Order of two Bloch levels at Γ in an orthorhombic lattice with space group Pnc2

A particle in the infinite continuum has H = −∇² + V, with

V = −C₁ − 0.8 C₂ + 0.5 C₃ + C₄
C₁ = sin x sin y
C₂ = cos y cos z
C₃ = cos y sin z
C₄ = cos x cos y sin z

The coordinates are the phases bᵢ·r of the cell's reciprocal basis, so ∇² = ∂x² + 0.75∂y² + 1.25∂z², with energies in units of ħ²b₁²/2m. Reciprocal vectors G = (h, j, l) have integer entries, and |G|² = h² + 0.75j² + 1.25l².

At Bloch vector k = (0, 0, 0), sector A is even under (x, y, z) → (x, −y + π, z + π), and odd under (−x, y + π, z + π). Sector B is even under (−x, −y, z), and odd under (−x, y + π, z + π). Bound their lowest levels, E_A and E_B, and Δ = E_B − E_A.

Bounds are rounded outwards (lower ones down, upper ones up). Percentages, and bounds on Δ for this V, come from the printed numbers.

Term by term V ≥ −(1×1 + 0.8×1 + 0.5×1 + 1×1) = −3.3, and subdividing the cell proves V ≥ v = −1.71.

Sector A has symmetrized waves of kinetic energy 0.75, 1, 1.75, …, of which ten are needed.

function | kinetic energy t | mean square
f₁ = sin y | 0.75 | 1/2
f₂ = sin x | 1 | 1/2
f₃ = sin x cos y sin z | 3 | 1/8
f₄ = sin x cos y cos z | 3 | 1/8
f₅ = sin x cos 2y | 4 | 1/4
f₆ = sin 2y sin z | 4.25 | 1/4
f₇ = sin 2y cos z | 4.25 | 1/4
f₈ = cos 2x sin y | 4.75 | 1/4
f₉ = cos x sin 2y sin z | 5.25 | 1/8
f₁₀ = sin 2x cos y sin z | 6 | 1/8

C₁f₁ = (1/2) f₂ − (1/2) f₅
C₂f₁ = (1/2) f₇
C₃f₁ = (1/2) f₆
C₄f₁ = (1/2) f₉
Vf₁ = −0.5 f₂ + 0.5 f₅ + 0.25 f₆ − 0.4 f₇ + 0.5 f₉
C₁f₂ = (1/2) f₁ − (1/2) f₈
C₂f₂ = f₄
C₃f₂ = f₃
C₄f₂ = (1/2) f₁₀
Vf₂ = −0.5 f₁ + 0.5 f₃ − 0.8 f₄ + 0.5 f₈ + 0.5 f₁₀

So f₁ has energy θ = 0.75, and squared couplings (after normalization) w₂ = 0.5² = 0.25, w₅ = 0.5²/2 = 0.125, w₆ = 0.25²/2 = 0.03125, w₇ = 0.4²/2 = 0.08 and w₉ = 0.5²/4 = 0.0625. Orthogonal to f₁ and f₂, H ≥ t + v ≥ 1.75 − 1.71 = 0.04. So E = 0.03 is a lower bound if the Schur complement of H − E on f₁ and f₂ is nonnegative. Each other function lowers that by at most the product of its couplings over t + v − E, which leaves 1/2 × [[a, b], [b, c]], with
a = 0.72 − 0.125/2.26 − 0.11125/2.51 − 0.0625/3.51 ≥ 0.602
c = 0.97 − 0.2225/1.26 − 0.125/3.01 − 0.0625/4.26 ≥ 0.737
b = −0.5
As a > 0 and ac ≥ b², E_A ≥ 0.03. From above, f₁ + u f₂ has energy (0.75 − u + u²)/(1 + u²), and u = 0.78 gives E_A ≤ 0.36.

Sector B starts at t = 0.75, 1.25, 1.25, …, of which twelve are needed.

function | t | mean square
g₁ = cos y | 0.75 | 1/2
g₂ = cos z | 1.25 | 1/2
g₃ = sin z | 1.25 | 1/2
g₄ = cos x sin z | 2.25 | 1/4
g₅ = sin x sin y cos z | 3 | 1/8
g₆ = sin x sin 2y | 4 | 1/4
g₇ = cos 2y cos z | 4.25 | 1/4
g₈ = cos 2y sin z | 4.25 | 1/4
g₉ = cos x cos 2y sin z | 5.25 | 1/8
g₁₀ = cos y cos 2z | 5.75 | 1/4
g₁₁ = cos y sin 2z | 5.75 | 1/4
g₁₂ = cos x cos y sin 2z | 6.75 | 1/8

C₁g₁ = (1/2) g₆
C₂g₁ = (1/2) g₂ + (1/2) g₇
C₃g₁ = (1/2) g₃ + (1/2) g₈
C₄g₁ = (1/2) g₄ + (1/2) g₉
Vg₁ = −0.4 g₂ + 0.25 g₃ + 0.5 g₄ − 0.5 g₆ − 0.4 g₇ + 0.25 g₈ + 0.5 g₉
C₁g₂ = g₅
C₂g₂ = (1/2) g₁ + (1/2) g₁₀
C₃g₂ = (1/2) g₁₁
C₄g₂ = (1/2) g₁₂
Vg₂ = −0.4 g₁ − g₅ − 0.4 g₁₀ + 0.25 g₁₁ + 0.5 g₁₂

Here θ = 0.75, and w₂ = 0.4² = 0.16, w₃ = 0.25² = 0.0625, w₄ = 0.5²/2 = 0.125, w₆ = 0.5²/2 = 0.125, w₇ = 0.4²/2 = 0.08, w₈ = 0.25²/2 = 0.03125 and w₉ = 0.5²/4 = 0.0625. Keeping g₁ and g₂, with E = −0.53 below 1.25 − 1.71:
a = 1.28 − 0.0625/0.07 − 0.125/1.07 − 0.125/2.82 − 0.11125/3.07 − 0.0625/4.07 ≥ 0.174
c = 1.78 − 0.25/1.82 − 0.11125/4.57 − 0.0625/5.57 ≥ 1.607
b = −0.4
As a > 0 and ac ≥ b², E_B ≥ −0.53. From above, g₁ + u g₂ has energy (0.75 − 0.8 u + 1.25 u²)/(1 + u²), and u = 0.55 gives E_B ≤ 0.53.

So far −0.89 ≤ Δ ≤ 0.5, which leaves the order open. Now let P project on a sector's n functions of least kinetic energy, listed above or not. Ritz's upper bound ignores the rest. Schur's lower bound keeps the couplings to them, but lowers V to −1.71 among them. Aronszajn's lowers W = V + 1.71 ≥ 0 to WP(PWP)⁻¹PW, and also bounds the second level, which Temple's inequality needs.

sector | n | Ritz (upper) | Schur | Aronszajn | Temple | (upper − best lower)/splitting | time
A | 1 | 0.75 | −0.88 | −0.74 | no bound | 3885% | 5 ms
A | 3 | 0.36 | 0.17 | 0.20 | −0.18 | 417% | 5 ms
A | 7 | 0.312 | 0.235 | 0.242 | 0.083 | 183% | 4 ms
A | 18 | 0.2658 | 0.2644 | 0.2644 | 0.2559 | 3.7% | 6 ms
A | 40 | 0.26484 | 0.26465 | 0.26465 | 0.26282 | 0.50% | 11 ms
A | 88 | 0.26467718 | 0.26467672 | 0.26467673 | 0.26466809 | 0.0012% | 28 ms
B | 1 | 0.75 | −0.65 | −0.51 | no bound | 3286% | 5 ms
B | 3 | 0.47 | −0.10 | −0.01 | no bound | 1252% | 5 ms
B | 8 | 0.38 | 0.25 | 0.27 | −0.17 | 287% | 5 ms
B | 18 | 0.312 | 0.300 | 0.300 | 0.219 | 31% | 7 ms
B | 41 | 0.30329 | 0.30298 | 0.30299 | 0.29848 | 0.78% | 12 ms
B | 91 | 0.30302797 | 0.30302710 | 0.30302712 | 0.30300181 | 0.0022% | 25 ms
B | 201 | 0.30302718 | 0.30302717 | 0.30302717 | 0.30302715 | 2.6×10⁻⁵% | 0.1 s

Hence 0.03834999 ≤ Δ ≤ 0.03835045, and A is lower. The table's percentages take the splitting as 0.03835022. Among all the levels at this k (uncertified), E_A is band 2 and E_B is band 3.

First-order perturbation theory gives Δ = 0, missing the splitting. Second order gives 0.75 − 0.25/0.25 − 0.125/3.25 − 0.11125/3.5 − 0.0625/4.5 ≈ −0.3341 for A, which is provably too low, by about 1561% of |Δ|. For B it gives 0.75 − 0.2225/0.5 − 0.125/1.5 − 0.125/3.25 − 0.11125/3.5 − 0.0625/4.5 ≈ 0.1375, which is provably too low, by about 432% of |Δ|.

With λV in place of V, the two unrounded second-order sums predict Δ ≈ 0.4717 λ².

λ | predicted | certified Δ
−1 | 0.472 | [0.0383, 0.0384]
0.25 | 0.0295 | [0.0205, 0.0206]
0.5 | 0.118 | [0.0428, 0.0429]
1 | 0.472 | [0.0383, 0.0384]
2 | 1.89 | [−0.0774, −0.0773]
4 | 7.55 | [−0.417, −0.416]

By continuity the two levels cross between λ = 1 and 2.